Adding strictly correlated electrons to 7 sites of a square lattice

A finite lattice model has any number of electrons, at most two per site. The sites are A (2,0), B (3,0), C (4,0), D (0,1), E (1,1), F (2,1), G (4,1):

      A B C
  D E F   G

The screened pair energy 100 exp(−r/3)/r is rounded to w = 72, 44, 26, 21, 12, 11, 7, 6 at squared distances r² = 1, 2, 4, 5, 9, 10, 16, 17. A pair on one site has w = 110. For 0 ≤ x ≤ 1 the mean occupations are ρ = A 0.8, B 1.2, C 1.8, D x, E 0.1 + x, F 0.5, G 1.1. A plan is a mixture of configurations (lists of occupied sites) with these means, and V(x) is the least mean repulsion of any plan.

The pair energies are
    A   B   C   D   E   F   G
A 110  72  26  21  44  72  21
B     110  72  11  21  44  44
C         110   6  11  21  72
D             110  72  26   7
E                 110  72  12
F                     110  26
G                         110

Lower bounds. For a potential u on the sites, let c be the least of repulsion minus summed u over the 2187 configurations. Averaging over a plan gives V(x) ≥ c + Σ u_i ρ_i(x), a line of slope u_D + u_E. Each u below is optimal at the stated x, and a configuration that attains c is in brackets.
1. At x = 0, u = (217, 324, 329, 51, 99, 184, 296) has c = 638 − 1546 = −908 (ABCCDG) and Σuρ = 1582.1 + 150x, so V ≥ 674.1 + 150x.
2. At x = 1, u = (282, 356, 346, 195, 281, 282, 315) has c = 1090 − 2402 = −1312 (ABCCDEEG) and Σuρ = 1791.2 + 476x, so V ≥ 479.2 + 476x.
3. Lines 1 and 2 cross at x ≈ 0.60, where u = (243, 338, 333, 123, 199, 238, 301) has c = 809 − 1870 = −1061 (ABCCDEG) and Σuρ = 1669.4 + 322x, so V ≥ 608.4 + 322x.
4. Lines 1 and 3 cross at x ≈ 0.38, where u = (238, 335, 335, 77, 125, 210, 303) has c = 848 − 1833 = −985 (ABCCDFG) and Σuρ = 1646.2 + 202x, so V ≥ 661.2 + 202x.
5. Lines 2 and 3 cross at x ≈ 0.84, where u = (282, 356, 346, 157, 243, 282, 315) has c = 1091 − 2327 = −1236 (ABCCDEFG) and Σuρ = 1787.4 + 400x, so V ≥ 551.4 + 400x.
6. Lines 1 and 4 cross at x ≈ 0.25, where u = (222, 328, 328, 61, 109, 194, 296) has c = 638 − 1563 = −925 (ABCCDG) and Σuρ = 1595.1 + 170x, so V ≥ 670.1 + 170x.
7. Lines 3 and 4 cross at x = 0.44, where u = (243, 340, 335, 77, 153, 238, 303) has c = 848 − 1871 = −1023 (ABCCDFG) and Σuρ = 1673 + 230x, so V ≥ 650 + 230x.
8. Lines 3 and 5 cross at x ≈ 0.73, where u = (258, 342, 332, 133, 219, 258, 301) has c = 809 − 1917 = −1108 (ABCCDEG) and Σuρ = 1696.4 + 352x, so V ≥ 588.4 + 352x.
9. Lines 4 and 6 cross at x ≈ 0.28, where u = (229, 335, 335, 68, 116, 201, 303) has c = 638 − 1605 = −967 (ABCCDG) and Σuρ = 1633.6 + 184x, so V ≥ 666.6 + 184x.
10. Lines 3 and 7 cross at x ≈ 0.45, where u = (243, 340, 335, 121, 197, 238, 303) has c = 848 − 1915 = −1067 (ABCCDFG) and Σuρ = 1677.4 + 318x, so V ≥ 610.4 + 318x.
11. Lines 3 and 8 cross at x ≈ 0.67, where u = (253, 338, 333, 123, 209, 248, 301) has c = 809 − 1890 = −1081 (ABCCDEG) and Σuρ = 1683.4 + 332x, so V ≥ 602.4 + 332x.
12. Lines 5 and 8 cross at x ≈ 0.77, where u = (272, 356, 346, 147, 233, 272, 315) has c = 809 − 2015 = −1206 (ABCCDEG) and Σuρ = 1773.4 + 380x, so V ≥ 567.4 + 380x.

Upper bounds. At both ends, and wherever the highest line changes, a plan attains it:
x = 0: 0.4 ABCCG + 0.3 ABCCFG + 0.1 ABCCEG + 0.1 BBCFG + 0.1 BBCFGG costs 0.4·587 + 0.3·771 + 0.1·686 + 0.1·549 + 0.1·845 = 674.1.
Lines 1 and 6, x = 4/20 = 0.2: 0.3 ABCCEG + 0.3 ABCCFG + 0.2 ABCCDG + 0.1 BBCFG + 0.1 BBCFGG costs 0.3·686 + 0.3·771 + 0.2·638 + 0.1·549 + 0.1·845 = 704.1.
Lines 6 and 9, x = 3.5/14 = 0.25: 0.35 ABCCEG + 0.3 ABCCFG + 0.15 ABCCDG + 0.1 BBCDFG + 0.1 BBCFGG costs 0.35·686 + 0.3·771 + 0.15·638 + 0.1·610 + 0.1·845 = 712.6.
Lines 9 and 4, x = 5.4/18 = 0.3: 0.4 ABCCEG + 0.3 ABCCFG + 0.1 ABCCDG + 0.1 BBCDFG + 0.1 BBCDFGG costs 0.4·686 + 0.3·771 + 0.1·638 + 0.1·610 + 0.1·913 = 721.8.
Lines 4 and 7, x = 11.2/28 = 0.4: 0.5 ABCCEG + 0.2 ABCCDFG + 0.1 ABCCFG + 0.1 BBCDFG + 0.1 BBCDFGG costs 0.5·686 + 0.2·848 + 0.1·771 + 0.1·610 + 0.1·913 = 742.
Lines 7 and 10, x = 39.6/88 = 0.45: 0.5 ABCCEG + 0.3 ABCCDFG + 0.1 BBCDFGG + 0.05 BBCDFG + 0.05 BBCEFG costs 0.5·686 + 0.3·848 + 0.1·913 + 0.05·610 + 0.05·686 = 753.5.
Lines 10 and 3, x = 2/4 = 0.5: 0.4 ABCCDFG + 0.4 ABCCEG + 0.1 BBCDFG + 0.1 BBCEEGG costs 0.4·848 + 0.4·686 + 0.1·610 + 0.1·948 = 769.4.
Lines 3 and 11, x = 6/10 = 0.6: 0.4 ABCCDFG + 0.2 ABCCDEG + 0.2 ABCCEG + 0.1 BBCEEGG + 0.1 BBCEFG costs 0.4·848 + 0.2·809 + 0.2·686 + 0.1·948 + 0.1·686 = 801.6.
Lines 11 and 8, x = 14/20 = 0.7: 0.4 ABCCDFG + 0.3 ABCCDEG + 0.1 ABCCEEG + 0.1 BBCEEGG + 0.1 BBCEFG costs 0.4·848 + 0.3·809 + 0.1·895 + 0.1·948 + 0.1·686 = 834.8.
Lines 8 and 12, x = 21/28 = 0.75: 0.4 ABCCDFG + 0.25 ABCCDEG + 0.15 ABCCEEG + 0.1 BBCDEFG + 0.1 BBCEEGG costs 0.4·848 + 0.25·809 + 0.15·895 + 0.1·819 + 0.1·948 = 852.4.
Lines 12 and 5, x = 16/20 = 0.8: 0.3 ABCCDEG + 0.3 ABCCDFG + 0.2 ABCCEEG + 0.1 BBCDEFG + 0.1 BBCDEFGG costs 0.3·809 + 0.3·848 + 0.2·895 + 0.1·819 + 0.1·1134 = 871.4.
Lines 5 and 2, x = 72.2/76 = 0.95: 0.45 ABCCDEG + 0.3 ABCCDEFG + 0.1 BBCDEFG + 0.1 BBCDEFGG + 0.05 ABCCEEG costs 0.45·809 + 0.3·1091 + 0.1·819 + 0.1·1134 + 0.05·895 = 931.4.
x = 1: 0.4 ABCCDEG + 0.3 ABCCDEFG + 0.1 ABCCDEEG + 0.1 BBCDEFG + 0.1 BBCDEFGG costs 0.4·809 + 0.3·1091 + 0.1·1090 + 0.1·819 + 0.1·1134 = 955.2.
Mixing neighbouring plans attains it in between, so V is exact throughout. Its greatest sag below its end-to-end chord is 47.1, and relative to that the largest gap was 79% with 2 lines, 18% with 3 or 4, 4.1% with 5 to 7, 1.4% with 8 to 10 and 1.2% with 11.

At a kink two potentials are optimal, so their difference stops a combination of counts n from fluctuating:
x | slope | in every optimal plan
0.2 | 150 → 170 | 10n(DEF) + 5n(A) + 4n(B) − n(C) = 17, and also n(DEF) = 1
0.25 | 170 → 184 | n(ABCDEFG) = 6
0.3 | 184 → 202 | n(ADEF) = 2
0.4 | 202 → 230 | 28n(EF) + 5n(AB) = 38
0.45 | 230 → 318 | n(DE) = 1
0.5 | 318 → 322 | n(DE) − n(BCG) = −3
0.6 | 322 → 332 | n(AEF) = 2
0.7 | 332 → 352 | 10n(DEF) + 5n(A) + 4n(B) − n(C) = 27, and also n(DEF) = 2
0.75 | 352 → 380 | n(ABCDEFG) = 7
0.8 | 380 → 400 | n(ADEF) = 3
0.95 | 400 → 476 | n(DE) = 2
For any bias b between 230 and 318, V(x) − bx is least at x = 0.45. Of the slope's overall rise of 326, the kinks where the total number is sharp carry 14 at x = 0.25 (six electrons) and 28 at x = 0.75 (seven electrons).